The first heavy-hole miniband of a Ge/SiGe superlattice with eight layers in 13.2 nm

At zero in-plane momentum, a heavy hole's envelope u(z) has H = −(d/dz) p (d/dz) + V, with p = (38.1/m) meV nm² for a relative mass m. These model layers repeat without end:

layer | material | d (nm) | V (meV) | m
1 | Si0.3Ge0.7 | 1.5 | 210 | 0.22
2 | Ge | 2 | 0 | 0.2
3 | Si0.3Ge0.7 | 1.2 | 210 | 0.22
4 | Ge | 2.5 | 0 | 0.2
5 | Si0.15Ge0.85 | 1.5 | 100 | 0.21
6 | Si0.3Ge0.7 | 0.5 | 210 | 0.22
7 | Ge | 2 | 0 | 0.2
8 | Si0.15Ge0.85 | 2 | 100 | 0.21

Enclose miniband 1 for all Bloch vectors, in meV.

All bounds are rounded outwards (lower ones down, upper ones up). Widths, gaps and percentages come from the printed bounds.

A free (Neumann) cut lets u jump, so it can only lower the levels. A hard (Dirichlet) one forces u = 0, and can only raise them. Neither leaves any dependence on the Bloch vector. Cutting all eight interfaces leaves boxes with levels V + p(jπ/d)², from j = 0 if free and j = 1 if hard. Here p ≈ 173.1818, 190.50, 173.1818, 190.50, 181.4286, 173.1818, 190.50, 181.4286 and pπ²/d² ≈ 759.66, 470.04, 1187.0, 300.83, 795.83, 6836.9, 470.04, 447.66. Rounded outwards, the free levels start 0, 0 and the hard ones 301, 471.

Cutting through the middles of layers 1, 3 and 6 leaves three wells.

between layers | lowest free levels ≥ | lowest hard levels ≤
1 and 3 | 72.0 | 177.3
3 and 6 | 54.2, 184.1 | 99.0, 362.8
6 and 1 | 55.4 | 125.4

Sorted, these put miniband 1 in [54.2, 99.0] and miniband 2 above 55.4, which doesn't separate them.

Each level is certified by a count. A layer's solution with end values u and w gives ⟨H − E⟩ = a(u² + w²) − 2buw, where q = √(|E − V|/p), a = pq cot qd and b = pq/sin qd (hyperbolic if E < V). Adding these forms gives an exact Schur complement, a cyclic matrix in which neighbouring interfaces couple by −b (the last by +b if u is antiperiodic). So the levels below E number Σ ⌊qd/π⌋, over layers with E > V, plus that matrix's negative pivots (Wittrick–Williams).

By Floquet theory the bottom of miniband 1 is the first periodic level. At E = 59, with p and q unrounded in the later columns:

layer | E − V | q | qd | a | b
1 | −151 | 0.9338 | 1.401 | 182.623 | 84.857
2 | 59 | 0.5565 | 1.113 | 52.231 | 118.184
3 | −151 | 0.9338 | 1.121 | 200.200 | 118.023
4 | 59 | 0.5565 | 1.391 | 19.237 | 107.748
5 | −41 | 0.4754 | 0.713 | 140.790 | 111.279
6 | −151 | 0.9338 | 0.467 | 371.172 | 334.093
7 | 59 | 0.5565 | 1.113 | 52.231 | 118.184
8 | −41 | 0.4754 | 0.951 | 116.531 | 78.363

From the interface before layer 1, the diagonal is 299.154, 234.854, 252.431, 219.437, 160.027, 511.962, 423.403, 168.762 and the corner entry −78.363. These rounded entries have pivots 299, 211, 186, 145, 79.7, 357, 110, 0.57, of the same signs as the exact ones, so the count is 0 + 0 = 0 and the bottom is above 59.

The top of miniband 1 is the first antiperiodic level. At E = 61.4:

layer | E − V | q | qd | a | b
1 | −148.6 | 0.9263 | 1.389 | 181.666 | 85.250
2 | 61.4 | 0.5677 | 1.135 | 50.302 | 119.277
3 | −148.6 | 0.9263 | 1.112 | 199.375 | 118.387
4 | 61.4 | 0.5677 | 1.419 | 16.510 | 109.404
5 | −38.6 | 0.4613 | 0.692 | 139.663 | 111.815
6 | −148.6 | 0.9263 | 0.463 | 370.783 | 334.283
7 | 61.4 | 0.5677 | 1.135 | 50.302 | 119.277
8 | −38.6 | 0.4613 | 0.923 | 115.097 | 79.020

From the interface before layer 1, the diagonal is 296.763, 231.968, 249.677, 215.885, 156.173, 510.446, 421.085, 165.399 and the corner entry 79.020. These rounded entries have pivots 297, 207, 181, 138, 69.8, 331, 83.7, −0.93, of the same signs as the exact ones, so the count is 0 + 1 = 1 and the top is below 61.4.

Bisecting on the same count gives the levels for each choice of cut:

cut at | bottom ≥ | top ≤ | excess over the last row's width | time
every interface | 0 | 301 | 1.3×10⁴% | –
every barrier | 54.2 | 99.0 | 1823% | 0.4 s
middle of layer 1 only | 58.70 | 61.45 | 18% | 0.2 s on average
middle of layer 2 only | 57.08 | 63.60 | 180% | –
middle of layer 3 only | 54.6 | 69.2 | 527% | –
middle of layer 4 only | 53.6 | 78.7 | 977% | –
middle of layer 5 only | 50.5 | 81.0 | 1209% | –
middle of layer 6 only | 56.2 | 71.2 | 544% | –
middle of layer 7 only | 57.94 | 66.90 | 285% | –
middle of layer 8 only | 54.83 | 62.98 | 250% | –
no cut | 59.03 | 61.36 | – | 0.2 s

The free cut in layer 3 loses about 4.4 at the bottom. Adding γu² just after it and subtracting γu² just before it changes nothing in the uncut crystal, but makes the bound 57.45 at γ = 29, 59.03 at γ = 59 and 25.62 at γ = 120 meV nm. These γ are chosen from the uncut crystal's edge state, as about half, once and twice its p(du/dz)/u ≈ 58.9 there.

With no cut, the bottom is also at most 59.04 and the top at least 61.35, so the width lies in [2.31, 2.33]. Miniband 2 starts in [82.90, 82.91], so the gap above lies in [21.54, 21.56].